An electron in a layer with a Coulomb-like wall potential and an electric field: local-energy bounds

In effective atomic units, H = −½ d²/dz² + 1/z + 20z acts in the 1D continuum region 0 < z < 1, with ψ = 0 on both walls. The electric force is 20, towards the left wall. Bound E, the lowest level, from both sides.

Bounds, including intermediate ones, are rounded outwards (lower ones down, upper ones up). Gaps and shortfalls come from the printed numbers.

Since 1/z + 20z ≥ 8.93, and the lowest level without it is at least 4.934, E ≥ 13.86.

Put z = x and write ψ = f(x). On 0 < x < 1,
  Hf = [−x f″ + (2 + 40x²)f]/(2x).
The boundary conditions are f(0) = 0 and f(1) = 0. If f > 0 inside, E lies between the extremes of the local energy e = Hf/f (Barta). For e to stay finite, f needs f″(0) = 2f′(0) and f″(1) = 0.

For f = a₀ + a₁x + a₂x² + a₃x³ + a₄x⁴ that means a₀ = 0, a₁ − a₂ = 0, a₀ + a₁ + a₂ + a₃ + a₄ = 0 and a₂ + 3a₃ + 6a₄ = 0, so f = 3x + 3x² − 11x³ + 5x⁴ = x(1 − x)(3 + 6x − 5x²). Then e = (36 + 55x + 120x² − 100x³)/(3 + 6x − 5x²), which is least near x = 0.05 and greatest at x = 1, so 11.8 ≤ E ≤ 27.75.

Degree 5 allows:
  f = x(1 − x)(1 + 2x − 3x² + x³) = x + x² − 5x³ + 4x⁴ − x⁵,
  f′ = 1 + 2x − 15x² + 16x³ − 5x⁴,
  f″ = 2 − 30x + 48x² − 20x³,
  2x·Hf = 32x² − 18x³ + 68x⁴ − 202x⁵ + 160x⁶ − 40x⁷,
  e = (16 + 7x + 41x² − 60x³ + 20x⁴)/(1 + 2x − 3x² + x³).
Expand both polynomials in x^j(1 − x)^(4 − j):
j | numerator | denominator | ratio
0 | 16 | 1 | 16.0
1 | 71 | 6 | 11.8
2 | 158 | 9 | 17.6
3 | 107 | 5 | 21.4
4 | 24 | 1 | 24.0
The denominators are positive, so f has no other zero and e is a weighted mean of the ratios. Rows 1 and 4 prove 11.8 ≤ E ≤ 24.0. Subdivision sharpens that to 14.3 ≤ E ≤ 24.0, with e least near x = 0.16.

Degree 8 does better:
  f = x(1 − x)(5 + 10x − 16x² − 22x³ + 54x⁴ − 37x⁵ + 9x⁶) = 5x + 5x² − 26x³ − 6x⁴ + 76x⁵ − 91x⁶ + 46x⁷ − 9x⁸,
  f′ = 5 + 10x − 78x² − 24x³ + 380x⁴ − 546x⁵ + 322x⁶ − 72x⁷,
  f″ = 10 − 156x − 72x² + 1520x³ − 2730x⁴ + 1932x⁵ − 504x⁶,
  2x·Hf = 166x² + 220x³ − 1332x⁴ + 1842x⁵ − 2354x⁶ + 3636x⁷ − 3658x⁸ + 1840x⁹ − 360x¹⁰,
  e = (83 + 193x − 473x² + 448x³ − 729x⁴ + 1089x⁵ − 740x⁶ + 180x⁷)/(5 + 10x − 16x² − 22x³ + 54x⁴ − 37x⁵ + 9x⁶).
Expand both polynomials in x^j(1 − x)^(7 − j):
j | numerator | denominator | ratio
0 | 83 | 5 | 16.60
1 | 774 | 45 | 17.20
2 | 2428 | 149 | 16.30
3 | 3883 | 223 | 17.41
4 | 3098 | 181 | 17.12
5 | 1498 | 88 | 17.02
6 | 417 | 24 | 17.38
7 | 51 | 3 | 17.00
Rows 2 and 3, rounded outwards, prove 16.29 ≤ E ≤ 17.42. Subdivision sharpens that to 16.60 ≤ E ≤ 17.17, with e least at x = 0.

The next level is Δ ≈ 16.0 higher. Polynomials fitted to flatten e about a numerical solution's energy, checked exactly, give:
degree | lower | upper | gap/Δ | seconds
6 | 15.8 | 18.6 | 0.18 | 0.008
8 | 16.941 | 17.034 | 0.0058 | 0.01
10 | 16.982 | 16.994 | 7.5e-4 | 0.01
12 | 16.98772 | 16.98825 | 3.3e-5 | 0.02
15 | 16.9879837 | 16.9879862 | 1.6e-7 | 0.03

At E ≈ 16.988 the eigenfunction's series begins x + x² − 5.33x³ − 0.386x⁴ + 11.0x⁵, and f/5 begins x + x² − 5.2x³ − 1.2x⁴ + 15.2x⁵. The printed f of degree 8 has ⟨z⟩ ≈ 0.4489, against 0.4467 for the eigenfunction (both uncertified). Its bounds are 0.036 Δ apart, while its mean energy is only 4.3e-5 Δ above E (from unrounded values). The comparison bound falls short of the best upper bound by 0.20 Δ (potential's minimum).

The lowest level of H + gz is concave in g, with slope ⟨z⟩. Local-energy bounds put it above 17.032632 at g = 0.1, above 16.943300 at g = −0.1 and below 16.987985 at g = 0. The two chords give 0.44647 ≤ ⟨z⟩ ≤ 0.44685.